Proving Temple's hypothesis for ¹Ag, ³B₃u and ¹B₃u in Li₂⁴⁺ beside two charges −1/2 (60° rhombus, R = 0.8 bohr)

Two electrons move in the continuum around fixed point charges: Li(1), X(1), Li(2) and X(2) go round a rhombus of side R, whose angle at Li(1) is 60°, where R = 0.8. In atomic units Ĥ = h₁ + h₂ + 1/r₁₂, with h = −∇²/2 − 3/r_Li(1) + (1/2)/r_X(1) − 3/r_Li(2) + (1/2)/r_X(2). Energies omit the Coulomb energy among the centres, −4·(3/2)/0.8 + (1/4)/0.8 + 9/1.3856 ≈ −0.692. The point group is D2h, with Li(1) at (0.69, 0, 0), X(1) at (0, 0.40, 0), Li(2) at (−0.69, 0, 0) and X(2) at (0, −0.40, 0). In each of the sectors ¹Ag (totally symmetric), ³B₃u (transforming like x) and ¹B₃u, the levels are E₀ ≤ E₁ ≤ …, with each multiplet counted once. How much repulsion must a bound on E₁ keep for Temple's inequality to bound E₀?

Bounds are rounded outwards (lower ones and ρ down, upper ones up). Gaps and widths come from the printed numbers, and the gaps are rounded up.

For a normalized ψ of K symmetrized correlated Gaussians, λ = ⟨Ĥ⟩ is an upper bound and r = (Ĥ − λ)ψ is the residual. If λ < ρ ≤ E₁, then (Ĥ − E₀)(Ĥ − ρ) ≥ 0, which gives Temple's E₀ ≥ λ − ‖r‖²/(ρ − λ). Even with half its kinetic energy, h is certified to stay above −11. So with T the electrons' kinetic energy and any s > 0, Ĥ + c ≥ (T + s)/2 for c = 22 + s/2. Dividing the product by Ĥ + c discounts the residual's short wavelengths, and gives the weighted bound E₀ ≥ λ − μ(ρ + c)/(ρ − λ) for a certified μ ≥ 2⟨r|(T + s)⁻¹|r⟩. Both norms are rounded up far enough to cover the rounding of λ.

The states of h below −0.64 are counted by the eigenvalues above 1 of its Birman–Schwinger kernel. Expanding that in 2024 Sturmians, with a bound on the rest, shows that eigenvalue number 30 is at most 0.986, so there are only 29: 7×ag + 5×b₃u + 5×b₁u + 5×b₂u + 2×b₂g + 2×b₁g + 2×b₃g + au. Gaussian orbitals |i⟩ approximate those, and 2×ag + b₂g + b₁g + b₃u + b₁u + b₂u more, marked °, allow for correlation. Bounds on their residuals prove h ≥ Σ eᵢ|i⟩⟨i| − 0.64(1 − P), where P projects on all 36. These are the main ones used below, with their radius about the centre of |charge|, their mean inverse distance from each kind of centre (which shows where they sit) and their e:

orbital | √⟨r²⟩ | ⟨1/r_Li(1)⟩ | ⟨1/r_X(1)⟩ | e
1ag | 0.859 | 1.82 | 1.29 | −5.717
1b₃u | 0.937 | 1.92 | 1.13 | −5.093
2ag | 2.1 | 0.66 | 0.60 | −1.935
3ag | 1.8 | 0.78 | 0.79 | −1.699
2b₃u | 2.4 | 0.61 | 0.51 | −1.657
3b₃u | 4.5 | 0.32 | 0.29 | −0.868
9ag° | 2.1 | 1.50 | 1.08 | −0.331
6b₃u° | 2.2 | 1.56 | 0.84 | −0.132

Without repulsion a configuration has its bare energy, the sum of its e. A state with an electron outside P is only known to lie above −5.717 − 0.64 = −6.357, a ceiling on every bound from these orbitals. Bazley's projection restores part of the repulsion: by Cauchy–Schwarz, 1/r₁₂ is at least the operator that is (Q r₁₂ Q)⁻¹ on a set Q of configurations and 0 elsewhere, so that replacement lowers every level. A bound is set either by an eigenvalue of the matrix inside Q or by something left outside. Q starts from the lowest two configurations. Each later step adds the lowest one outside if that holds the bound down, and otherwise the one that gains most at that step. The first few give a certificate: with their bare energies D on a diagonal and a rounded matrix M ≥ Q r₁₂ Q, completing squares in D + M⁻¹ − x leaves as many negative ones as there are eigenvalues below x. That is done with the exact M⁻¹ and shown rounded, without terms under 0.0005, and rounding M and x can leave it a little below the table's row for the same configurations. The conclusions use each table's last row, and not these short certificates. Each table also shows how far below λ the two bounds on E₀ fall with that ρ, rounded up.

¹Ag has 9·10/2 (ag⊗ag) + 6·7/2 (b₃u⊗b₃u) + 6·7/2 (b₁u⊗b₁u) + 6·7/2 (b₂u⊗b₂u) + 3·4/2 (b₂g⊗b₂g) + 3·4/2 (b₁g⊗b₁g) + 2·3/2 (b₃g⊗b₃g) + 1·2/2 (au⊗au) = 124 configurations. With K = 256 (98 s), λ = −10.3820744, ‖r‖² = 0.350, s = 5, c = 24.5 and μ = 2.92×10⁻⁶.

added to Q | its bare energy | ρ set by | ρ | ρ − λ | Temple gap | weighted gap
nothing |  | (1b₃u)² | −10.186 | 0.1960744 | 1.79 | 0.0002132
(1ag)² | −5.717 − 5.717 = −11.434 | (1b₃u)² | −10.186 | 0.1960744 | 1.79 | 0.0002132
(1b₃u)² | −5.093 − 5.093 = −10.186 | Q's matrix | −9.098 | 1.2840744 | 0.273 | 0.0000351
1b₃u 2b₃u | −5.093 − 1.657 = −6.750 | Q's matrix | −9.079 | 1.3030744 | 0.269 | 0.0000346
1b₃u 6b₃u° | −5.093 − 0.132 = −5.225 | Q's matrix | −9.059 | 1.3230744 | 0.265 | 0.0000341
1ag 9ag° | −5.717 − 0.331 = −6.048 | Q's matrix | −9.043 | 1.3390744 | 0.262 | 0.0000338
1b₃u 3b₃u | −5.093 − 0.868 = −5.961 | Q's matrix | −9.026 | 1.3560744 | 0.259 | 0.0000334
all 124 |  | Q's matrix | −8.920 | 1.4620744 | 0.240 | 0.0000312

Dropping the repulsion already gives ρ > λ. For the first three, with x = −9.081:

rows of M | rows of M⁻¹, to four decimals | diagonal of D + M⁻¹ − x
1.093  −0.409  −0.001 | 1.0552  0.3749  0.0356 | −1.2978
−0.409  1.172  −0.220 | 0.3749  1.0018  0.0941 | −0.1032
−0.001  −0.220  2.346 | 0.0356  0.0941  0.4351 | 2.7661

The quadratic form is about 2.766(v₃ + 0.013v₁ + 0.034v₂)² − 1.298(v₁ − 0.288v₂)² + 0.0011v₂². Outside Q nothing is below 1ag 2ag at −7.652, so E₁ ≥ −9.081, against the table's −9.079.

³B₃u has 9·6 (ag⊗b₃u) + 6·3 (b₁u⊗b₂g) + 6·3 (b₂u⊗b₁g) + 2·1 (b₃g⊗au) = 92 configurations. With K = 128 (28 s), λ = −10.1050173, ‖r‖² = 0.449, s = 5, c = 24.5 and μ = 4.10×10⁻⁶.

added to Q | its bare energy | ρ set by | ρ | ρ − λ | Temple gap | weighted gap
nothing |  | 1ag 2b₃u | −7.374 | 2.7310173 | 0.165 | 0.0000258
1ag 1b₃u | −5.717 − 5.093 = −10.810 | 1ag 2b₃u | −7.374 | 2.7310173 | 0.165 | 0.0000258
1ag 2b₃u | −5.717 − 1.657 = −7.374 | 1b₃u 2ag | −7.028 | 3.0770173 | 0.146 | 0.0000233
1b₃u 2ag | −5.093 − 1.935 = −7.028 | Q's matrix | −6.948 | 3.1570173 | 0.143 | 0.0000228
1ag 3b₃u | −5.717 − 0.868 = −6.585 | Q's matrix | −6.940 | 3.1650173 | 0.142 | 0.0000228
1ag 6b₃u° | −5.717 − 0.132 = −5.849 | Q's matrix | −6.928 | 3.1770173 | 0.142 | 0.0000227
1b₃u 9ag° | −5.093 − 0.331 = −5.424 | Q's matrix | −6.926 | 3.1790173 | 0.142 | 0.0000227
all 92 |  | Q's matrix | −6.918 | 3.1870173 | 0.141 | 0.0000227

Dropping the repulsion already gives ρ > λ. For the first three, with x = −6.949:

rows of M | rows of M⁻¹, to four decimals | diagonal of D + M⁻¹ − x
1.545  −0.161  0.140 | 0.6546  0.0393  −0.0362 | −3.2064
−0.161  2.356  −0.356 | 0.0393  0.4377  0.0701 | 0.0127
0.140  −0.356  2.144 | −0.0362  0.0701  0.4804 | 0.4014

The quadratic form is about −3.206(v₁ − 0.012v₂ + 0.011v₃)² + 0.402(v₃ + 0.173v₂)² + 0.0011v₂². Outside Q nothing is below 1b₃u 3ag at −6.792, so E₁ ≥ −6.949, against the table's −6.948.

¹B₃u has 9·6 (ag⊗b₃u) + 6·3 (b₁u⊗b₂g) + 6·3 (b₂u⊗b₁g) + 2·1 (b₃g⊗au) = 92 configurations. With K = 256 (110 s), λ = −9.0726939, ‖r‖² = 0.285, s = 5, c = 24.5 and μ = 2.21×10⁻⁶.

added to Q | its bare energy | ρ set by | ρ | ρ − λ | Temple gap | weighted gap
nothing |  | 1ag 2b₃u | −7.374 | 1.6986939 | 0.168 | 0.0000223
1ag 1b₃u | −5.717 − 5.093 = −10.810 | 1ag 2b₃u | −7.374 | 1.6986939 | 0.168 | 0.0000223
1ag 2b₃u | −5.717 − 1.657 = −7.374 | 1b₃u 2ag | −7.028 | 2.0446939 | 0.140 | 0.0000189
1b₃u 2ag | −5.093 − 1.935 = −7.028 | Q's matrix | −6.941 | 2.1316939 | 0.134 | 0.0000183
1ag 6b₃u° | −5.717 − 0.132 = −5.849 | Q's matrix | −6.931 | 2.1416939 | 0.134 | 0.0000182
1ag 3b₃u | −5.717 − 0.868 = −6.585 | Q's matrix | −6.917 | 2.1556939 | 0.133 | 0.0000181
1b₃u 9ag° | −5.093 − 0.331 = −5.424 | Q's matrix | −6.914 | 2.1586939 | 0.133 | 0.0000181
all 92 |  | Q's matrix | −6.907 | 2.1656939 | 0.132 | 0.0000180

Dropping the repulsion already gives ρ > λ. For the first three, with x = −6.941:

rows of M | rows of M⁻¹, to four decimals | diagonal of D + M⁻¹ − x
0.727  −0.162  −0.135 | 1.4222  0.1167  0.1112 | −2.4468
−0.162  2.341  −0.384 | 0.1167  0.4498  0.0885 | 0.0168
−0.135  −0.384  2.129 | 0.1112  0.0885  0.4927 | 0.4057

The quadratic form is about −2.447(v₁ − 0.048v₂ − 0.045v₃)² + 0.411(v₃ + 0.228v₂)² + 0.0009v₂². Outside Q nothing is below 1b₃u 3ag at −6.792, so E₁ ≥ −6.941.

Below, E₀ is enclosed by λ and the smallest gap. Separate Ritz calculations bound E₁ from above. The width of E₀'s enclosure is given relative to the ionization energy (the ion's ground energy, from a separate trial function, less this level's upper bound: −5.713 + 10.382 = 4.669 for ¹Ag, −5.713 + 10.105 = 4.392 for ³B₃u, −5.713 + 9.072 = 3.359 for ¹B₃u).

sector | leading configurations of E₀ → E₁ (uncertified) | E₀ | width | E₁ | E₁ − E₀
¹Ag | (1ag)² (87%) → (1b₃u)² (85%) | [−10.3821056, −10.3820744] | 0.00067% | [−8.92, −8.776] | [1.462, 1.607]
³B₃u | 1ag 1b₃u (over 99%) → 1ag 2b₃u (93%) | [−10.1050400, −10.1050173] | 0.00052% | [−6.918, −6.902] | [3.187, 3.204]
¹B₃u | 1ag 1b₃u (97%) → 1ag 2b₃u (85%) | [−9.0727119, −9.0726939] | 0.00054% | [−6.907, −6.884] | [2.165, 2.189]

The second Ritz value of ψ's Gaussians, −6.789 in ³B₃u and −6.857 in ¹B₃u, is above E₁ and would be a false ρ. The lowest triplet is ³B₃u, as the same methods give ³B₁u ≥ −7.348, ³B₂u ≥ −7.288, ³Ag ≥ −7.147 and at least −6.779 in every other sector.